A donor with three different masses

The masses along x, y and z are 1, 1.25 and 2.5. In effective atomic units H = ½p_x² + 0.4p_y² + 0.2p_z² − 1/r. Enclose E, the second level with even parity under x → −x, even parity under y → −y and odd parity under z → −z, in the 3D continuum.

Bounds are rounded outwards (lower ones down, upper ones up). Gaps and percentages come from the printed numbers.

Lowering every inverse mass to 0.4 leaves a Coulomb level with n = 3, so E ≥ −1/(2·0.4·3²) ≥ −0.13889.

To prove E ≥ ε, show that H − ε has at most one negative eigenvalue. For a share t of the kinetic energy, write H − ε = [t(p² + λ²)/2 − 1/r] + W. The bracket is diagonal in the Sturmians, which are Coulomb functions with the common exponent λ and ⟨1/r⟩ = 1. Its entries are tλn − 1, with n = radial nodes + ℓ + 1, so only the first few are negative. W is a sum of squares ‖Xψ‖². Projecting each Xψ on a few Sturmians can only lower it, and leaves a finite matrix (Bazley–Fox).

Take t = 0.4, λ = 0.74 and ε = −0.10953, so that W = 0.3p_x² + 0.2p_y² + 0.00001. Drop the last term, which is positive. Let c₁ to c₈ be ψ's coefficients on (nℓ, abs(m)) = (2p, 0), (3p, 0), (4p, 0), (4f, 2), (4f, 0), (5p, 0), (5f, 2), (5f, 0). The bracket is nonnegative on all others, and on these it gives
  −0.408c₁² − 0.112c₂² + 0.184c₃² + 0.184c₄² + 0.184c₅² + 0.48c₆² + 0.48c₇² + 0.48c₈².
Projected on n ≤ 4, the term in p_x² adds
  0.08457(c₁ + (3/8)c₂ − (√10/10)c₃ − (√6/2)c₄ + (3√10/10)c₅ − (3√5/40)c₆ − (√3/4)c₇ + (3√5/20)c₈)²
  + 0.08325(c₂ − (√5/5)c₆ − (2√3/3)c₇ + (2√5/5)c₈)².
The term in p_y² adds
  0.05638(c₁ + (3/8)c₂ − (√10/10)c₃ + (√6/2)c₄ + (3√10/10)c₅ − (3√5/40)c₆ + (√3/4)c₇ + (3√5/20)c₈)²
  + 0.05550(c₂ − (√5/5)c₆ + (2√3/3)c₇ + (2√5/5)c₈)².
The sum has the diagonal −0.267, 0.0466, 0.198, 0.395, 0.311, 0.512, 0.691, 0.607. Eliminating c₈ down to c₁ gives the pivots 0.607, 0.690, 0.505, 0.307, 0.384, 0.192, 0.0012, −0.738. With only one negative pivot, E ≥ −0.10953.

Now every square is projected on n ≤ N + 1 and ℓ ≤ max ℓ + 1. The upper bound is Rayleigh–Ritz's on n ≤ N, with its own λ, and both are checked in interval arithmetic.
N | max ℓ | functions | λ | t | lower | upper | gap/binding | seconds, given λ
3 | 2 | 2 | 0.75 | 0.39 | −0.1097 | −0.0925 | 0.17 | 0.05
4 | 3 | 5 | 0.75 | 0.37 | −0.1069 | −0.0946 | 0.12 | 0.04
6 | 5 | 14 | 0.75 | 0.35 | −0.1012 | −0.09935 | 0.019 | 0.05
8 | 7 | 30 | 1 | 0.2 | −0.10014 | −0.099829 | 0.0031 | 0.05
11 | 10 | 70 | 1.2 | 0.13 | −0.099946 | −0.0999234 | 2.3e-4 | 0.06
15 | 11 | 154 | 1.5 | 0.088 | −0.0999295 | −0.09992621 | 3.3e-5 | 0.1
21 | 13 | 336 | 1.5 | 0.088 | −0.09992679 | −0.099926437 | 3.5e-6 | 0.3
29 | 16 | 672 | 2 | 0.049 | −0.099926478 | −0.099926453 | 2.5e-7 | 1
λ and t are only roughly tuned in each row, so a row can do worse than an earlier bound. The binding energy obeys 0.099926453 ≤ −E ≤ 0.099926478, and relative gaps use its lower end. The earlier lower bounds fall short of the best upper one by 39% (heaviest mass) and 9.6% (the worked projection).

At N = 15 and ε = −0.0999295, W = 0.456p_x² + 0.356p_y² + 0.156p_z² + 0.0009295. Without the term in p_x², the bound is −0.168; without p_y², the bound is −0.160; without p_z², the bound is −0.24.

Keeping only the lowest angular momenta, at N = 15 and the same λ, with t searched afresh:
max ℓ | its weight in ψ at N = 29 (uncertified) | lower | upper
1 | 0.95893 | −0.127 | −0.0925
3 | 0.03879 | −0.1011 | −0.09928
5 | 0.00216 | −0.099978 | −0.099885
7 | 1.1e-4 | −0.0999316 | −0.0999240
9 | 4.9e-6 | −0.0999296 | −0.09992611

The best Ritz function's moments (uncertified) are ⟨1/r⟩ ≈ 0.200, ⟨x²⟩ ≈ 13.0, ⟨y²⟩ ≈ 11.8, ⟨z²⟩ ≈ 30.2, ⟨p_x²⟩ ≈ 0.0431, ⟨p_y²⟩ ≈ 0.0512 and ⟨p_z²⟩ ≈ 0.289.

Other levels, bounded the same way:
sector | level | lower | upper | level − E ≥ | ≤
even in x, even in y, even in z | 1 | −0.715848 | −0.715748 | −0.615922 | −0.615821
even in x, odd in y, even in z | 1 | −0.168795 | −0.168793 | −0.068869 | −0.068866
even in x, odd in y, odd in z | 1 | −0.088051 | −0.088045 | 0.011875 | 0.011882
even in x, even in y, odd in z | 1 | −0.219996 | −0.219994 | −0.120070 | −0.120067

Varying the mass along z:
mass along z | binding at least | at most
0.75 | 0.048857 | 0.048860
1.75 | 0.081097 | 0.081099
2.5 | 0.099926 | 0.099927
3.5 | 0.121137 | 0.121147